A sum of squares for free fermions on a sawtooth ring of four triangles

The c are fermion operators, and n = c†c. There are N particles. Enclose the lowest eigenvalue E₀ of
  (a) H = −4n₂ − 4n₄ − 4n₆ − 4n₈ − (3c†₁c₂ + 3c†₁c₃ + 3c†₁c₇ + 3c†₁c₈ + 3c†₂c₃ + 3c†₃c₄ + 3c†₃c₅ + 3c†₄c₅ + 3c†₅c₆ + 3c†₅c₇ + 3c†₆c₇ + 3c†₇c₈ + h.c.); N = 4
  (b) H = −n₂ − n₄ − n₆ − n₈ − (c†₁c₂ + c†₁c₃ + c†₁c₇ + c†₁c₈ + c†₂c₃ + c†₃c₄ + c†₃c₅ + c†₄c₅ + c†₅c₆ + c†₅c₇ + c†₆c₇ + c†₇c₈ + h.c.); N = 2

Bounds are rounded outwards (lower ones down, upper ones up). Unless stated otherwise, percentages come from the rounded numbers as printed.

(a) The aim is to write the energy as a constant plus squares A†A, whose means cannot be negative. H is unchanged by complex conjugation and the site permutations (1 3 5 7)(2 4 6 8) and (1 3)(4 8)(5 7). Average the ground state over the group that these generate, and write ≃ between operators that then have equal means. Then H ≃ −16n₂ − 48c†₁c₂ − 24c†₁c₃. Take
  A₁ = c₁ − c₃ − 2c₄ + 6c₅ − 6c₇ + 2c₈
    A₁†A₁ = n₁ + n₃ + 4n₄ + 36n₅ + 36n₇ + 4n₈ − (c†₁c₃ + 2c†₁c₄ − 6c†₁c₅ + 6c†₁c₇ − 2c†₁c₈ − 2c†₃c₄ + 6c†₃c₅ − 6c†₃c₇ + 2c†₃c₈ + 12c†₄c₅ − 12c†₄c₇ + 4c†₄c₈ + 36c†₅c₇ − 12c†₅c₈ + 12c†₇c₈ + h.c.) ≃ 74n₁ + 8n₂ − 40c†₁c₂ − 98c†₁c₃ + 40c†₁c₄ + 24c†₁c₅ − 8c†₂c₆
  A₂ = 5c†₁ + c†₃ + 6c†₇ + 10c†₈
    A₂†A₂ = 162 − 25n₁ − n₃ − 36n₇ − 100n₈ − (5c†₁c₃ + 30c†₁c₇ + 50c†₁c₈ + 6c†₃c₇ + 10c†₃c₈ + 60c†₇c₈ + h.c.) ≃ 162 − 62n₁ − 100n₂ − 220c†₁c₂ − 70c†₁c₃ − 20c†₁c₄ − 12c†₁c₅
  (Σn − 4) ≃ −4 + 4n₁ + 4n₂, whose mean is 0
Let W = A₁†A₁ + 2A₂†A₂ + 8(Σn − 4), and compare it with the energy term by term:
operator | coefficient in W | in 10H
c†₁c₂ | −40 + 2·(−220) = −480 | −480
c†₁c₃ | −98 + 2·(−70) = −238 | −240
n₂ | 8 + 2·(−100) + 8·4 = −160 | −160
n₁ | 74 + 2·(−62) + 8·4 = −18 | 0
c†₁c₄ | 40 + 2·(−20) = 0 | 0
c†₁c₅ | 24 + 2·(−12) = 0 | 0
c†₂c₆ | −8 | 0
1 | 2·162 + 8·(−4) = 292 | 0
So 10H ≃ W − 292 + 18n₁ − 2c†₁c₃ + 8c†₂c₆. As ⟨W⟩ ≥ 0 and products of n's have means in [0, 1] and the other terms in [−½, ½], E₀ ≥ (−292 − 1 − 4)/10 = −297/10 = −29.7.

For an upper bound, fill the orthogonal orbitals (1, 0, 0, 0, 0, 0, 1, 2), (−1, −2, −1, 0, 1, 2, 1, 0), (0, 0, 1, 2, 1, 0, 0, 0) and (1, 3, 1, −1, 1, 3, 1, −1). Then γᵢⱼ = ⟨c†ᵢcⱼ⟩ is the sum of vᵢvⱼ/|v|² over the orbitals v, so γ₁₁ = γ₃₃ = γ₅₅ = γ₇₇ = γ₁₂ = γ₁₈ = γ₂₃ = γ₃₄ = γ₄₅ = γ₅₆ = γ₆₇ = γ₇₈ = 7/24, γ₂₂ = γ₄₄ = γ₆₆ = γ₈₈ = 17/24, γ₁₃ = γ₁₇ = γ₃₅ = γ₅₇ = 1/8. This gives −48·(7/24) − 24·(1/8) = −17 from the hopping and −16·(17/24) = −34/3 from the site terms. So ⟨H⟩ = −85/3 ≤ −28.3333.

Hence −29.7 ≤ E₀ ≤ −28.3333, a gap of 8.0% of the energy that the trial state gains by hopping (17). Numerically (uncertified) E₀ ≈ −28.4636, so the lower bound has 90% of the slack. Of the unrounded lower bound's slack in the ground state, in shares rounded to add up, the squares in turn hold 1%, 19%, and the leftover terms 80%.

(b) Average as before. Then H ≃ −4n₂ − 16c†₁c₂ − 8c†₁c₃. Take
  A₁ = c₁ − c₂ − 4c₃ − 3c₄ + 11c₅ − 8c₆ + 2c₈
    A₁†A₁ = n₁ + n₂ + 16n₃ + 9n₄ + 121n₅ + 64n₆ + 4n₈ − (c†₁c₂ + 4c†₁c₃ + 3c†₁c₄ − 11c†₁c₅ + 8c†₁c₆ − 2c†₁c₈ − 4c†₂c₃ − 3c†₂c₄ + 11c†₂c₅ − 8c†₂c₆ + 2c†₂c₈ − 12c†₃c₄ + 44c†₃c₅ − 32c†₃c₆ + 8c†₃c₈ + 33c†₄c₅ − 24c†₄c₆ + 6c†₄c₈ + 88c†₅c₆ − 22c†₅c₈ + 16c†₆c₈ + h.c.) ≃ 138n₁ + 78n₂ − 208c†₁c₂ − 96c†₁c₃ + 48c†₁c₄ + 22c†₁c₅ + 18c†₂c₄ + 4c†₂c₆
  A₂ = 2c†₁ + 2c†₃ + c†₄ + 2c†₅ + 3c†₆ + 2c†₇ + 2c†₈
    A₂†A₂ = 30 − 4n₁ − 4n₃ − n₄ − 4n₅ − 9n₆ − 4n₇ − 4n₈ − (4c†₁c₃ + 2c†₁c₄ + 4c†₁c₅ + 6c†₁c₆ + 4c†₁c₇ + 4c†₁c₈ + 2c†₃c₄ + 4c†₃c₅ + 6c†₃c₆ + 4c†₃c₇ + 4c†₃c₈ + 2c†₄c₅ + 3c†₄c₆ + 2c†₄c₇ + 2c†₄c₈ + 6c†₅c₆ + 4c†₅c₇ + 4c†₅c₈ + 6c†₆c₇ + 6c†₆c₈ + 4c†₇c₈ + h.c.) ≃ 30 − 16n₁ − 14n₂ − 48c†₁c₂ − 32c†₁c₃ − 48c†₁c₄ − 16c†₁c₅ − 18c†₂c₄ − 4c†₂c₆
  (Σn − 2) ≃ −2 + 4n₁ + 4n₂, whose mean is 0
Let W = A₁†A₁ + A₂†A₂ − 32(Σn − 2):
operator | in W | in 16H
c†₁c₂ | −208 − 48 = −256 | −256
c†₁c₃ | −96 − 32 = −128 | −128
n₂ | 78 − 14 − 32·4 = −64 | −64
n₁ | 138 − 16 − 32·4 = −6 | 0
c†₁c₄ | 48 − 48 = 0 | 0
c†₁c₅ | 22 − 16 = 6 | 0
c†₂c₄ | 18 − 18 = 0 | 0
c†₂c₆ | 4 − 4 = 0 | 0
1 | 30 − 32·(−2) = 94 | 0
So 16H ≃ W − 94 + 6n₁ − 6c†₁c₅. Thus E₀ ≥ (−94 − 3)/16 = −97/16 = −6.0625.

For an upper bound, fill the orthogonal orbitals (1, 1, 1, 1, 1, 1, 1, 1) and (0, −1, −1, −1, 0, 1, 1, 1). Then γ₁₁ = γ₅₅ = γ₁₂ = γ₁₃ = γ₁₇ = γ₁₈ = γ₃₅ = γ₄₅ = γ₅₆ = γ₅₇ = 1/8, γ₂₂ = γ₃₃ = γ₄₄ = γ₆₆ = γ₇₇ = γ₈₈ = γ₂₃ = γ₃₄ = γ₆₇ = γ₇₈ = 7/24. This gives −16·(1/8) − 8·(7/24) = −13/3 from the hopping and −4·(7/24) = −7/6 from the site terms. So ⟨H⟩ = −11/2 = −5.5.

Hence −6.0625 ≤ E₀ ≤ −5.5, a gap of 13% of the energy that the trial state gains by hopping (4.333). Numerically E₀ ≈ −5.5616, so the lower bound has 89% of the slack. The squares hold 8%, 42%, and the leftover terms 50%.